Bottom of the lowest band, from local energies, in an orthorhombic lattice with space group P222

A particle in the infinite continuum has H = −∇² + V, where

V = 0.8 C₁ + 0.8 C₂ + 0.8 C₃ + C₄
C₁ = cos x
C₂ = cos y
C₃ = cos z
C₄ = sin x sin y sin z

The coordinates are the phases bᵢ·r of the cell's reciprocal basis, so ∇² = ∂x² + 1.5∂y² + 2∂z², with energies in units of ħ²b₁²/2m. Reciprocal vectors G = (h, j, l) have integer entries, and |G|² = h² + 1.5j² + 2l². Bound the least energy E₀, which is measured from V's mean.

Bounds are rounded outwards (lower ones down, upper ones up). Percentages come from the printed numbers.

Term by term V ≥ −(0.8×1 + 0.8×1 + 0.8×1 + 1×1) = −3.4, and subdividing the cell proves V ≥ v = −2.41. To improve on E₀ ≥ −2.41, write H = (∇ + ∇S)†·(∇ + ∇S) + ε, with S real and periodic. Here ε = V + ∇²S − |∇S|² is the local energy of exp(−S). The first term is nonnegative and annihilates exp(−S), so min ε ≤ E₀ ≤ max ε (Barta).

Build S from C₁, C₂, C₃ and C₄. Each symmetrized wave C below has −∇²C = tC, so its coefficient in ∇Cᵢ·∇Cⱼ is that in CᵢCⱼ times (tᵢ + tⱼ − t)/2.

wave | t | size at most
C₁ | 1 | 1
C₂ | 1.5 | 1
C₃ | 2 | 1
C₄ | 4.5 | 1
C₅ = cos x cos y | 2.5 | 1
C₆ = cos x cos z | 3 | 1
C₇ = cos y cos z | 3.5 | 1
C₈ = cos 2x | 4 | 1
C₉ = cos 2y | 6 | 1
C₁₀ = sin 2x sin y sin z | 7.5 | 1
C₁₁ = cos 2z | 8 | 1
C₁₂ = sin x sin 2y sin z | 9 | 1
C₁₃ = cos 2x cos 2y | 10 | 1
C₁₄ = sin x sin y sin 2z | 10.5 | 1
C₁₅ = cos 2x cos 2z | 12 | 1
C₁₆ = cos 2y cos 2z | 14 | 1
C₁₇ = cos 2x cos 2y cos 2z | 18 | 1

C₁² = 1/2 + (1/2) C₈, so |∇C₁|² = 1/2 − (1/2) C₈
C₁C₂ = C₅, so ∇C₁·∇C₂ = 0
C₁C₃ = C₆, so ∇C₁·∇C₃ = 0
C₁C₄ = (1/2) C₁₀, so ∇C₁·∇C₄ = −(1/2) C₁₀
C₂² = 1/2 + (1/2) C₉, so |∇C₂|² = 3/4 − (3/4) C₉
C₂C₃ = C₇, so ∇C₂·∇C₃ = 0
C₂C₄ = (1/2) C₁₂, so ∇C₂·∇C₄ = −(3/4) C₁₂
C₃² = 1/2 + (1/2) C₁₁, so |∇C₃|² = 1 − C₁₁
C₃C₄ = (1/2) C₁₄, so ∇C₃·∇C₄ = −C₁₄
C₄² = 1/8 − (1/8) C₈ − (1/8) C₉ − (1/8) C₁₁ + (1/8) C₁₃ + (1/8) C₁₅ + (1/8) C₁₆ − (1/8) C₁₇, so |∇C₄|² = 9/16 − (5/16) C₈ − (3/16) C₉ − (1/16) C₁₁ − (1/16) C₁₃ − (3/16) C₁₅ − (5/16) C₁₆ + (9/16) C₁₇

For S = s₁C₁ + s₂C₂ + s₃C₃ + s₄C₄, ε has mean −0.5 s₁² − 0.75 s₂² − s₃² − 0.5625 s₄², and its terms include C₁ times 0.8 − s₁, C₂ times 0.8 − 1.5 s₂, C₃ times 0.8 − 2 s₃ and C₄ times 1 − 4.5 s₄.

The coefficients 0.8, 8/15, 0.4 and 2/9 would make ∇²S cancel V. Tuned for a term-by-term estimate, S = 0.39 C₁ + 0.39 C₂ + 0.39 C₃ + 0.22 C₄ gives
ε = −0.36945 + 0.41 C₁ + 0.215 C₂ + 0.02 C₃ + 0.01 C₄ + 0.091175 C₈ + 0.12315 C₉ + 0.0858 C₁₀ + 0.155125 C₁₁ + 0.1287 C₁₂ + 0.003025 C₁₃ + 0.1716 C₁₄ + 0.009075 C₁₅ + 0.015125 C₁₆ − 0.027225 C₁₇.
The waves add up to at most 1.4650 in size, so E₀ ≥ −1.835.

Tuned for the true minimum, S = 0.46 C₁ + 0.36 C₂ + 0.3 C₃ + 0.16 C₄ gives
ε = −0.3074 + 0.34 C₁ + 0.26 C₂ + 0.2 C₃ + 0.28 C₄ + 0.1138 C₈ + 0.102 C₉ + 0.0736 C₁₀ + 0.0916 C₁₁ + 0.0864 C₁₂ + 0.0016 C₁₃ + 0.096 C₁₄ + 0.0048 C₁₅ + 0.008 C₁₆ − 0.0144 C₁₇.
At (π/2, π/2, 3π/2), ε ≈ −0.866, and subdivision proves −0.907 ≤ ε ≤ 0.81 everywhere.

Since min ε is concave in S, it can be maximized numerically, and then proved by subdivision. The listed waves join S in order of their terms' sizes in the last ε above. The shortfall is measured from the upper end of −0.6221 ≤ E₀ ≤ −0.6220, which Ritz's method and a Schur complement give in 496 fully symmetric functions (the ground state is positive, so it has that symmetry).

waves in S | rounded coefficients of C₁, C₂, C₃, C₄ | E₀ ≥ | relative shortfall | time
C₁, C₂, C₃ and C₄ | 0.47, 0.36, 0.29, 0.16 | −0.905 | 45% | 89 ms
+ C₈, C₉ | 0.57, 0.44, 0.29, 0.17 | −0.835 | 34% | 0.1 s
+ C₁₁, C₁₂, C₁₄ | 0.59, 0.45, 0.36, 0.19 | −0.721 | 16% | 0.4 s
+ C₅, C₆, C₇, C₁₀, C₁₃, C₁₅, C₁₆, C₁₇ | 0.61, 0.46, 0.36, 0.20 | −0.690 | 11% | 0.9 s
+ 17 more from the previous row's ε | 0.67, 0.49, 0.38, 0.22 | −0.643 | 3.4% | 1.1 s

The dual of the first row minimizes the energy over densities subject only to the uncertainty relation ⟨−∇²⟩ ≥ (1/4) ⟨C₁⟩²/⟨1/2 − (1/2) C₈⟩ and those for other mixtures of C₁, C₂, C₃ and C₄. These means are uncertified:

mean of | relaxed density | ground state
C₁ | −0.59 | −0.55
C₂ | −0.52 | −0.43
C₃ | −0.46 | −0.35
C₄ | −0.10 | −0.04
−∇² | 0.45 | 0.48

Second-order perturbation theory gives −0.8²×(1/2)/1 − 0.8²×(1/2)/1.5 − 0.8²×(1/2)/2 − 1²×(1/8)/4.5 ≈ −0.7211, which is provably too low, by about 16% of |E₀|.